A moment bootstrap for the infinite-U Hubbard model on the honeycomb lattice at n = 1/3

Spin-½ electrons move on an infinite two-dimensional lattice with sites A and B in each cell, and the operators c are projected so that no site is doubly occupied. Each cell's bonds, with the far end's cell offset in brackets, are A–B, B–A(1,0), B–A(0,1). Each site has three bonds.

  H = −Σ_bonds t T_ij,

with T_ij = Σ_σ (c†_iσ c_jσ + h.c.) and n_i = n_i↑ + n_i↓. Here t = 1. There are n = 1/3 electrons per site, or 2/3 per cell, and e is the ground-state energy per site. Which families of operators raise the lower bound on e most?

Bounds on e are rounded outwards (lower ones down, upper ones up), and a tiny safety margin can shift even round values. Gaps and percentages come from the rounded bounds.

For any operators O_a, the matrix ⟨O_a† O_b⟩ is positive semidefinite. The expectation values (moments) of a ground state averaged over the symmetries of H obey this. So the least energy of all symmetric moments that do, and that have the given density, is a lower bound, which a sum of squares certifies. Sites are named by position, so B10 is site B of cell (1,0). The equation of motion
  [c↑(A11), H] = −[c↑(B01) + c↑(B10) + c↑(B11)] + 0.5 n(A11) [c↑(B01) + c↑(B10) + c↑(B11)] − (S(A11)·σ [c(B01) + c(B10) + c(B11)])↑
suggests which O to try, with S_i the spin at i and σ the Pauli matrices.

Positive density matrices on single bonds, kept throughout, give e ≥ −1.0001. At that optimum the amplitudes g = ⟨c†_i↑ c_j↑⟩ around a site have Σg² = 3 × 0.1667² ≈ 0.083, within Pauli's limit ⟨n↑⟩(1 − ⟨n↑⟩) = 0.167 × 0.833 ≈ 0.139. Operators are taken from windows: those of radius 0 to 4, counted in bonds, around the sites A00 B00 hold 2, 6, 14, 24 and 38 sites. Taking as O every c_i and c†_i in the largest window gives −0.7968. That optimum has Σg² = 3 × 0.133² ≈ 0.053. The site is empty, spin up or spin down with probabilities 0.667, 0.1665 and 0.1665, and Cauchy–Schwarz limits Σg² to 0.667 × 0.1665 ≈ 0.111. With windows of radius 0, 1, 2, 3 and 4 this bound is −1.0001, −0.9284, −0.8210, −0.8046 and −0.7968.

Upper bounds come from trial states. Uncorrelated sites, filled at random, have energy 0. A Fermi sea with one fixed spin direction on each site (a net spin of 0.17 per site) gives e ≤ −0.6536. Separate strips holding 11/12 of the bonds, in matrix-product states of bond dimension 50, give e ≤ −0.6270. A gap is the distance from a lower bound to −0.6536, relative to the energy 0.6536 gained over the uncorrelated sites.

Each round now tries every remaining family and keeps the best. One-site operators fill the window of radius 4, and the others that of radius 3, which has 27 bonds. Here a pair i, j is a bond; a triple i, j, k is any three connected sites; l is two bonds from i; ñ_i = n_i − 2/3. Adjoints and all spin components are included. The 5-site ρ is the density matrix of the sites A01 B01 A10 B10 A11. A ground state also has ⟨[H, O]⟩ = 0, which is tried for number-conserving O of low degree whose equation needs no new moments. Trials above a size limit were skipped. Each entry is the rise of the rounded lower bound, in percent of the distance 0.1432 from −0.7968 to the upper bound, and 0 stands for anything under 0.05.
family | new moments at first | round 1 | round 2 | round 3 | round 4
{n_i, S_i, c†_i c_j} | 172 | 7.3 | 2.7 | 1.0 | 0.1
c_i c_j | 40 | 0 | 0.1 | 0 | 0
ñ_i c_j | 112 | 19.1 | 5.4 | 2.4 | kept
S_i c_j | 173 | 34.9 | kept | kept | kept
S_i S_j | 59 | 0 | 0 | 0 | 0
ñ_i ñ_j | 21 | 0 | 0 | 0 | 0
ñ_i ñ_j c_k | 528 | 0 | 2.4 | not tried | not tried
c†_i c_l | 224 | 0 | 0 | 0 | 0
c_i c_l | 118 | 0 | 0 | 0 | 0.2
S_i c_l | 467 | 15.4 | 12.6 | kept | kept
5-site ρ | 242 | 0 | 4.9 | 1.1 | 0.5
⟨[H, O]⟩ = 0 | 0 | no equations | no equations | no equations | 0
Once S_i c_j is in, the gain from 5-site ρ grows from 0% to 4.9%. Once S_i c_j is in, the gain from ñ_i ñ_j c_k grows from 0% to 2.4%. Most of what ñ_i c_j offered in round 1 is also supplied by S_i c_j.

In the ladder each row adds to those above it. The last columns are some uncertified means at one optimum. Sums and limits use their unrounded values.
added | moments | largest matrix | seconds for this solve alone | lower bound | gap | T_ij | S_i·S_j | Σg² | its Cauchy–Schwarz limit
bonds only | 4 | 2 | <0.1 | −1.0001 | 53% | 0.667 | 0.000 | 0.083 | 0.111
c_i | 26 | 38 | <0.1 | −0.7968 | 22% | 0.531 | −0.009 | 0.053 | 0.111
S_i c_j | 199 | 92 | 0.6 | −0.7468 | 14% | 0.498 | 0.002 | 0.046 | 0.111
S_i c_l | 992 | 188 | 9 | −0.7288 | 12% | 0.486 | −0.009 | 0.044 | 0.111
ñ_i c_j | 1361 | 242 | 20 | −0.7254 | 11% | 0.484 | −0.010 | 0.044 | 0.111
5-site ρ | 1548 | 242 | 29 | −0.7247 | 11% | 0.483 | −0.009 | 0.044 | 0.111

From the bound −0.7247 after round 4, leaving out c_i costs 0.0689; S_i c_j costs 0.0218; S_i c_l costs 0.0125; ñ_i c_j costs 0.0025; 5-site ρ costs 0.0007.

Result: −0.7247 ≤ e ≤ −0.6536, a gap of 11%.